A renormalized lower bound for the spin-1 XXZ chain with off-diagonal exchange

Each site n ∈ ℤ has a spin Sₙ of length 1 (ħ = 1), and

H = Σₙ [−(SˣₙSˣₙ₊₁ + SʸₙSʸₙ₊₁) − 0.5 SᶻₙSᶻₙ₊₁ + 0.5 (SᶻₙSˣₙ₊₁ + SˣₙSᶻₙ₊₁)].

Bound the ground-state energy per site, e, by consistent marginals that a matrix-product tensor compresses.

Bounds are rounded outwards (lower ones down, upper ones up). Gaps come from the printed numbers.

Take the matrix-product state with A(+) = [[25, 7], [−7, 5]], A(0) = [[−20, 6], [−6, −8]] and A(−) = [[7, −7], [7, −2]]. On the entries 11, 12, 22 of a symmetric M, its transfer map M → ΣAMAᵀ is [[1074, 12, 134], [−6, 137, 1], [134, −2, 93]], with leading eigenvalue 1091.90. Contracting with the left and right fixed points [[0.882, 0.005], [0.005, 0.118]] and [[0.882, −0.005], [−0.005, 0.118]] (shown rounded) gives ⟨SˣₙSˣₙ₊₁ + SʸₙSʸₙ₊₁⟩ = 0.7861, ⟨SᶻₙSᶻₙ₊₁⟩ = 0.1895 and ⟨SᶻₙSˣₙ₊₁ + SˣₙSᶻₙ₊₁⟩ = −0.9537, so e ≤ −1.3577. Bond dimension χ = 32 gives e ≤ −1.35907. The best product state found has −1.30902, which puts the correlation energy at about 0.05005. Gaps to −1.35907, in brackets below, are fractions of that.

Minimizing the energy over density matrices of a window whose left and right marginals agree gives e ≥ −1.559 on 2 sites (399%), −1.403 on 3 (88%), −1.374 on 4 (30%) and −1.3640 on 5 (9.9%), the last in 9 s.

Beyond four sites, keep only ω = (1⊗W⊗1)ρ(1⊗W⊗1)ᵀ, of side 9χ², where W sends the inner spins to the product of their matrices: ++ → [[576, 210], [−210, −24]], +0 → [[−542, 94], [110, −82]], +− → [[224, −189], [−14, 39]], 0+ → [[−542, −110], [−94, −82]], 00 → [[364, −168], [168, 28]], 0− → [[−98, 128], [−98, 58]], −+ → [[224, 14], [189, 39]], −0 → [[−98, 98], [−128, 58]], −− → [[0, −35], [35, −45]], and so on. If R and L multiply in one more spin's matrix on the right and on the left, the next length's ω′ ⪰ 0 has tr_right ω′ = (1⊗R)ω(1⊗R)ᵀ and tr_left ω′ = (L⊗1)ω(L⊗1)ᵀ. The true state meets all these conditions whatever the tensor, so each entry below is a lower bound on e. A column ends when it stalls, closes the gap or grows costly.

sites | side of ρ | the tensor above | a χ = 3 tensor with energy −1.35899
6 | 729 | −1.3640 (9.9%), 0.3 s | −1.3610 (3.9%), 2 s
8 | 6561 | −1.3639 (9.7%), 0.4 s | −1.35957 (1.0%), 4 s
12 | 3¹² | −1.3639 (9.7%), 0.7 s | −1.35949 (0.84%), 8 s
16 | 3¹⁶ | not run | −1.35949 (0.84%), 18 s

Compression leaves a gap of 0.00042 at best in this table, 12 times smaller than the 0.00493 of five full sites. A random χ = 2 tensor gives −1.3651 (12%) on 12 sites. Altogether −1.35949 ≤ e ≤ −1.35907. The lower bound comes from the table's entry for 16 sites and χ = 3, and the upper from the state with χ = 32, by separate certificates that are not printed.

uncertified mean | optimum on 16 sites, χ = 3 | a trial state of large χ
SˣₙSˣₙ₊₁ + SʸₙSʸₙ₊₁ | 0.7988 | 0.7969
SᶻₙSᶻₙ₊₁ | 0.1798 | 0.1805
SᶻₙSˣₙ₊₁ + SˣₙSᶻₙ₊₁ | −0.9415 | −0.9438